The ground-state spin of spins 2 on a polyhedron of 2 triangles, 3 quadrilaterals and 2 pentagons

All 9 sites have spin s = 2. H = Σ J Sᵢ·Sⱼ over 14 bonds:
J = 1 on 1–2, 1–4, 1–5, 2–3, 2–8, 3–4, 3–7, 4–5, 5–6, 5–9, 6–7, 6–9, 7–8, 8–9
Without diagonalizing, which total spin from 0 to 18 has the least energy E(S)? M is the total Sᶻ.

Bounds, including those in the coupled state's steps, are rounded outwards (lower ones down, upper ones up). Differences and the percentage come from the printed bounds.

Lieb–Mattis fails on the loop 1–4–5–1, with its 3 antiferromagnetic bonds. A best collinear state turns 2, 4, 7, 9 down and frustrates 1–5, 5–6, for an energy −56 + 2×8 = −40 and |M| = 2.

S(A) sums the spins on the sites A, and a ⊗ b → c gives the sizes of two spins and of their sum. In a coupled state Sᵢ acts as gᵢS(A) (projection theorem), with g = 1 at first. Joining A to B adds the energy K times the product S(A)·S(B), where K = Σ J gᵢgⱼ over the bonds between them:
  Align S(1,6) to 4: g = 1/2.
  Align S(2,4,7) to 6: g = 1/3.
  S(1,6) with S₅, 4 ⊗ 2 → 4: product (20 − 20 − 6)/2 = −3, K = 2×1×(1/2) = 1, energy −3; g scales by (20 − 3)/20 = 17/20 and 3/20.
  S(2,4,7) with S₃, 6 ⊗ 2 → 4: product (20 − 42 − 6)/2 = −14, K = 3×1×(1/3) = 1, energy −14; g scales by (42 − 14)/20 = 7/5 and −2/5.
  S(1,5,6) with S₈, 4 ⊗ 2 → 6: product (42 − 20 − 6)/2 = 8, K = 0, energy 0; g scales by (20 + 8)/42 = 2/3 and 1/3.
  S(2,3,4,7) with S₉, 4 ⊗ 2 → 6: product (42 − 20 − 6)/2 = 8, K = 0, energy 0; g scales by (20 + 8)/42 = 2/3 and 1/3.
  S(1,5,6,8) with S(2,3,4,7,9), 6 ⊗ 6 → 0: product (0 − 42 − 42)/2 = −42, K = 3×1×(17/60)×(14/45) + 1×(1/10)×(14/45) + 1×(1/10)×(1/3) + 1×(17/60)×(1/3) + 2×1×(14/45)×(1/3) + 1×(1/3)×(1/3) = 2003/2700, energy < −31.157.
So min E ≤ −3 − 14 − 31.157 = −48.157, with S = 0. A matrix-product state certifies E(0) ≤ −50.721. Any sector with a lower bound above that is out.

Split H − 4M into solvable pieces, whose minima add up to a lower bound. M′ is a piece's own M:
  S₁·S₂ − 2M′ is least at 2 ⊗ 2 → 1: −5 − 2×1 = −7; likewise S₃·S₄, S₆·S₇ and S₈·S₉
  0.5 S(1,4,5)² − 2M′ is least at spin 1: 0.5×2 − 2×1 = −1; likewise S(5,6,9)²
  S(2,7)·S(3,8) − 2M′ is least at 4 ⊗ 4 → 1: −19 − 2×1 = −21
The pieces' fields total 2×2 = 4 on every site. Subtract the squares' s(s+1) terms, 18. The sum is −4×7 − 2×1 − 21 − 18 = −69, so at M = S, E(S) ≥ −69 + 4S. That reaches −50.721 at S ≈ 4.57, and excludes S ≥ 5.

A moment bound minimizes ⟨H⟩ requiring only ⟨O†O⟩ ≥ 0 for spin polynomials O of a given degree (at degree 3, scalars and vectors on connected sites), and that S² acts as S(S+1) in the moments used. Optimality adds two facts about a sector's lowest state: ⟨[H, Sᵢ·Sⱼ×Sₖ]⟩ = 0, and ⟨[O, [H, O]]⟩ ≥ 0 for O = Σ c Sᵢ·Sⱼ. Certified bounds on E(S) (costs are for S = 0), with a dash where one wasn't run:
S | multiplets | degree 1 (12 moments, <0.1 s) ≥ | degree 2 (198, 0.1 s) ≥ | + optimality (198, 0.2 s) ≥ | + degree 3 (1109, 2 s) ≥ | trial ≤
0 | 4600 | −64.216 | −51.089 | −51.007 | −50.756 | −50.721
1 | 13,140 | −63.848 | −50.610 | −50.519 | −50.225 | −50.149
2 | 19,845 | −62.796 | −49.496 | – | – | –
3 | 23,940 | −61.111 | −47.749 | – | – | –
4 | 25,200 | −58.781 | −45.359 | – | – | –
The spins not listed are already excluded.

Degree 1 removes none; degree 2 removes S = 1 to 4. E(0) is enclosed to 0.035 (0.069% of 50.721). So the ground state has S = 0, and not the collinear 2. The lowest level of another spin lies between −50.225 + 50.721 = 0.496 and −50.149 + 50.756 = 0.607 higher.

Uncertified, symmetrized ⟨Sᵢ·Sⱼ⟩ at S = 0 in the last relaxation (trial state in brackets), for one bond of each symmetry class: −4.53 (−4.52) on 1–2, −3.71 (−3.71) on 1–4, −1.87 (−1.86) on 1–5, −4.49 (−4.49) on 2–3, −4.39 (−4.39) on 2–8.